Slowest relaxation of a stirred mixture of 3 species

N particles react by
2A ⇌ A + B, k = 3 forward, 3 back
A + B ⇌ 2B, k = 2 forward, 2 back
A + C ⇌ B + C, k = 3 forward, 3 back
at rates k·nn′/N, or k·n(n − 1)/N for like reactants. Bound the master equation's least nonzero decay rate Δ, over all compositions, as N → ∞.

All bounds are rounded outwards (lower ones down, upper ones up). The percentage width comes from the printed bounds.

Write dp/dt = −Hp/N. Detailed balance holds at A:B:C = 2:2:1, so H is similar to a sum of positive terms hᵢⱼ, one for each pair of particles. It conserves n(C). Two particles: H = [[6,−3,0], [−6,5,−4], [0,−2,4]] on AA,AB,BB; H = [[3,−3], [−3,3]] on AC,BC; and H = 0 on any other pair. So a pair term has norm at most 10.373.

Upper bounds. The fractions obey a′ = −3a² + ab − 3ac + 2b² + 3bc, b′ = 3a² − ab + 3ac − 2b² − 3bc, c′ = 0. Near an equilibrium, linear observables are eigenfunctions up to an error of order 1/√N, so each nonzero eigenvalue x of the linearized dynamics is at least Δ. Among the species present, its matrix is minus the Jacobian. For absent species it is instead minus the rate matrix of one such particle in that background, which counts as lost when a reaction leaves two of them. A search for equilibria with low x gave these examples. By composition A:B:C,
0:0:1 has [[3,−3,0], [−3,3,0], [0,0,0]], x²(x − 6) = 0, so Δ ≤ 6.
1:1:0 has [[5,−5,0], [−5,5,0], [0,0,0]]/2, x²(x − 5) = 0, so Δ ≤ 5.
12:12:1 has [[63,−63,0], [−63,63,0], [0,0,0]]/25, x²(25x − 126) = 0, so Δ ≤ 126/25.
2:2:1 has [[13,−13,0], [−13,13,0], [0,0,0]]/5, x²(5x − 26) = 0, so Δ ≤ 26/5.
1:1:1 has [[8,−8,0], [−8,8,0], [0,0,0]]/3, x²(3x − 16) = 0, so Δ ≤ 16/3.

Lower bounds. H² sums products of pair terms that coincide (≥ 0), share one particle (T) or are disjoint (R ≥ 0). If T + tR ≥ κH for n particles and some fixed t, averaging over the n-subsets of N particles gives T + tR(n − 3)/(N − 3) ≥ κH(N − 2)/(n − 2). For large N the left side is at most H², so Δ ≥ κ/(n − 2). For n = 3, κ is the least generalized eigenvalue away from the zero mode. On the classes of connected states on which H acts:
AAA,AAB,ABB,BBB: H = [[18,−6,0,0], [−18,16,−10,0], [0,−10,14,−12], [0,0,−4,12]], T = [[270,−138,48,0], [−414,308,−198,84], [144,−198,218,−204], [0,28,−68,120]], 5κ³ − 186κ² + 1985κ − 5760 = 0, κ = 4.736
AAC,ABC,BBC: H = [[12,−6,0], [−12,11,−10], [0,−5,10]], T = [[126,−87,48], [−174,156,−138], [48,−69,90]], 10κ² − 195κ + 753 = 0, κ = 5.304
ACC,BCC: H = [[6,−6], [−6,6]], T = [[36,−36], [−36,36]], κ = 6
So Δ ≥ 4.73.
For n = 4, t = 1, κ is the least generalized eigenvalue away from the zero mode. On the classes of connected states on which H acts:
AAAA,AAAB,AABB,ABBB,BBBB: H = [[36,−9,0,0,0], [−36,33,−16,0,0], [0,−24,30,−21,0], [0,0,−14,27,−24], [0,0,0,−6,24]], T + R = [[1296,−522,132,0,0], [−2088,1482,−840,300,0], [792,−1260,1296,−990,432], [0,300,−660,942,−1008], [0,0,72,−252,576]], κ = 9.598
AAAC,AABC,ABBC,BBBC: H = [[27,−9,0,0], [−27,25,−16,0], [0,−16,23,−21], [0,0,−7,21]], T + R = [[756,−384,132,0], [−1152,914,−630,300], [396,−630,752,−762], [0,100,−254,462]], 56κ³ − 4193κ² + 92370κ − 569016 = 0, κ = 10.35
AACC,ABCC,BBCC: H = [[18,−9,0], [−18,17,−16], [0,−8,16]], T + R = [[360,−246,132], [−492,456,−420], [132,−210,288]], 2κ² − 76κ + 599 = 0, κ = (38 − √246)/2
ACCC,BCCC: H = [[9,−9], [−9,9]], T + R = [[108,−108], [−108,108]], κ = 12
So Δ ≥ 4.79.

Lower bounds on Δ as n grows. Knabe's version uses only the n-particle gap ε and the pair term's norm, and the other columns are κ/(n − 2):
n | largest matrix | gap ε of H ≥ | Knabe (ε − 10.373)/(n − 2) | t = 0 | t = 1 | t = 100 | seconds
3 | 4 | 9.592 | none | 4.73 | 4.73 | 4.73 | 0.02
4 | 5 | 14.58 | 2.1035 | 4.73 | 4.79 | 4.9920 | 0.03
5 | 6 | 19.58 | 3.069 | 4.73 | 4.83 | 4.9960 | 0.03
7 | 8 | 29.59 | 3.8434 | 4.73 | 4.88 | 4.9979 | 0.04
10 | 11 | 44.59 | 4.27 | 4.73 | 4.919 | 4.9988 | 0.07
15 | 16 | 69.59 | 4.55 | 4.73 | 4.946 | 4.99933 | 0.09
25 | 26 | 119.5 | 4.74 | 4.73 | 4.967 | 4.99963 | 0.2

So 4.99963 ≤ Δ ≤ 5, a width of 0.0074% of the upper bound. A worst state (uncertified) at n = 25, t = 100 has mean composition 50:50:≈0%, against 50:50:0% for the best equilibrium above.